Vibrational levels v = 0 to 8 of ²⁰³Tl¹²⁷I

The ¹Σ⁺ state of ²⁰³Tl¹²⁷I, not rotating, is modelled in cm⁻¹ on the whole line by

H = −0.3109 d²/dx² + V, V = 17350y² + 600y³ + 1200y⁴ + 800y⁵ + 2100y⁶, y = 1 − e⁻ˣ < 1.

Here x = 1.2(r − 2.861) for a bond length r in Å, and the reduced mass 78.084 u gives the kinetic coefficient K = 0.3109. V was fitted to CCSD(T)/def2-TZVPP energies from 2.63 to 3.24 Å (rms error 0.1 cm⁻¹ about its unrounded minimum) and made to keep a single well outside that range; the rounded numbers define H.

Enclose the eigenvalues E₀ < … < E₈. Could a single Morse curve have these 9 levels? All claims are about this model, not about experiment.

Bounds, including derived ones and any figure marked "at least", are rounded outwards (lower ones down, upper ones up). Unless stated otherwise, widths and differences come from the printed numbers.

A lower bound on E₈ from a trial function needs one on E₉ first. The Morse curve M = 17400(y + 0.0009)² − 4 lies under V, since V − M ≈ 3.986 − 31.32y − 50y² + 600y³ + 1200y⁴ + 800y⁵ + 2100y⁶ is never negative for y ≤ 1 (Sturm's theorem). Its levels, 147.2332(v + ½) − 0.3109(v + ½)² − 4, are lower bounds by the min–max principle: E₀ ≥ 69.5, E₁ ≥ 216.1, E₂ ≥ 362.1, E₃ ≥ 507.5, E₄ ≥ 652.2, E₅ ≥ 796.3, E₆ ≥ 939.8, E₇ ≥ 1082.7, E₈ ≥ 1225.0 and E₉ ≥ 1366.6.

As trial functions take φ_v = exp(−(236.7 − v)x − 237e⁻ˣ) L_v^(473.4 − 2v)(474e⁻ˣ), with L a Laguerre polynomial. They are the eigenfunctions of a Morse curve close to 17463(y + 0.000844)², and their mean energies ε and variances σ² are rational. Kato's inequalities, ε − σ²/(β − ε) ≤ E_v ≤ ε + σ²/(ε − α) for E_(v−1) ≤ α < ε < β ≤ E_(v+1), pass each level's best bound so far to its neighbour. Going down, the first step is 1229.8212 − 6.920/(1366.6 − 1229.8212) for E₈. Going up from E₀ ≤ 73.396, the first step is 219.7556 + 3.716/146.3596 for E₁.

v | ε | σ² | lower | upper
0 | 73.3956 | 1.484 | 73.385 | 73.396
1 | 219.7556 | 3.716 | 219.730 | 219.781
2 | 365.5939 | 4.729 | 365.561 | 365.627
3 | 510.9134 | 4.818 | 510.880 | 510.947
4 | 655.7166 | 4.345 | 655.686 | 655.747
5 | 800.0064 | 3.755 | 799.980 | 800.033
6 | 943.7854 | 3.567 | 943.760 | 943.811
7 | 1087.0561 | 4.391 | 1087.025 | 1087.087
8 | 1229.8212 | 6.920 | 1229.770 | 1229.870

Lehmann's method uses all functions at once: if (H − λ)(H − 1366.6) is negative on a j-dimensional space, at least j levels lie between λ and 1366.6, and as at most 9 lie below that, E_(9−j) > λ. Take exp(−(228.7 + k)x − 237e⁻ˣ) for k = 0, …, N − 1, which span φ₀ to φ₈ at N = 9. With Ritz values from above, the widths for some of the levels, in parts per million of the fundamental (146.4 cm⁻¹), are as follows. The first row is the table above, and the others are taken before rounding. Only the first row's time includes optimizing the exponents.

functions | E₀ | E₁ | E₄ | E₆ | E₇ | E₈ | time
one each | 75 | 350 | 420 | 350 | 420 | 680 | 900 ms
N = 9 | <0.001 | <0.001 | 0.0018 | 37 | 78 | 260 | 8 ms
N = 13 | <0.001 | <0.001 | <0.001 | <0.001 | 0.0028 | 2.0 | 10 ms
N = 17 | <0.001 | <0.001 | <0.001 | <0.001 | <0.001 | <0.001 | 20 ms

For v = 3, 4 and 5, ε is provably below E_v (by up to 0.0023), so the mean alone would have been a false upper bound. The best of these enclosures for ²⁰³Tl¹²⁷I, rounded outwards, are:

v | E_v | E_v − 2E_(v−1) + E_(v−2)
0 | [73.38570, 73.38571] | –
1 | [219.75030, 219.75031] | –
2 | [365.59237, 365.59238] | [−0.52255, −0.52251]
3 | [510.91442, 510.91443] | [−0.52004, −0.52000]
4 | [655.71892, 655.71893] | [−0.51757, −0.51753]
5 | [800.00829, 800.00830] | [−0.51515, −0.51511]
6 | [943.78488, 943.78489] | [−0.51280, −0.51276]
7 | [1087.05098, 1087.05099] | [−0.51051, −0.51047]
8 | [1229.80883, 1229.80884] | [−0.50827, −0.50823]

A Morse spectrum has equal second differences, so these levels are not one. Extrapolating it from the lowest three gives 28E₂ − 48E₁ + 21E₀ for v = 8. That lies in [1229.67118, 1229.67215], and is too low by at least 0.13 cm⁻¹.

Gaps and ratios use the printed bounds unless stated. Intermediate decimals and uncertified values are each rounded from full precision.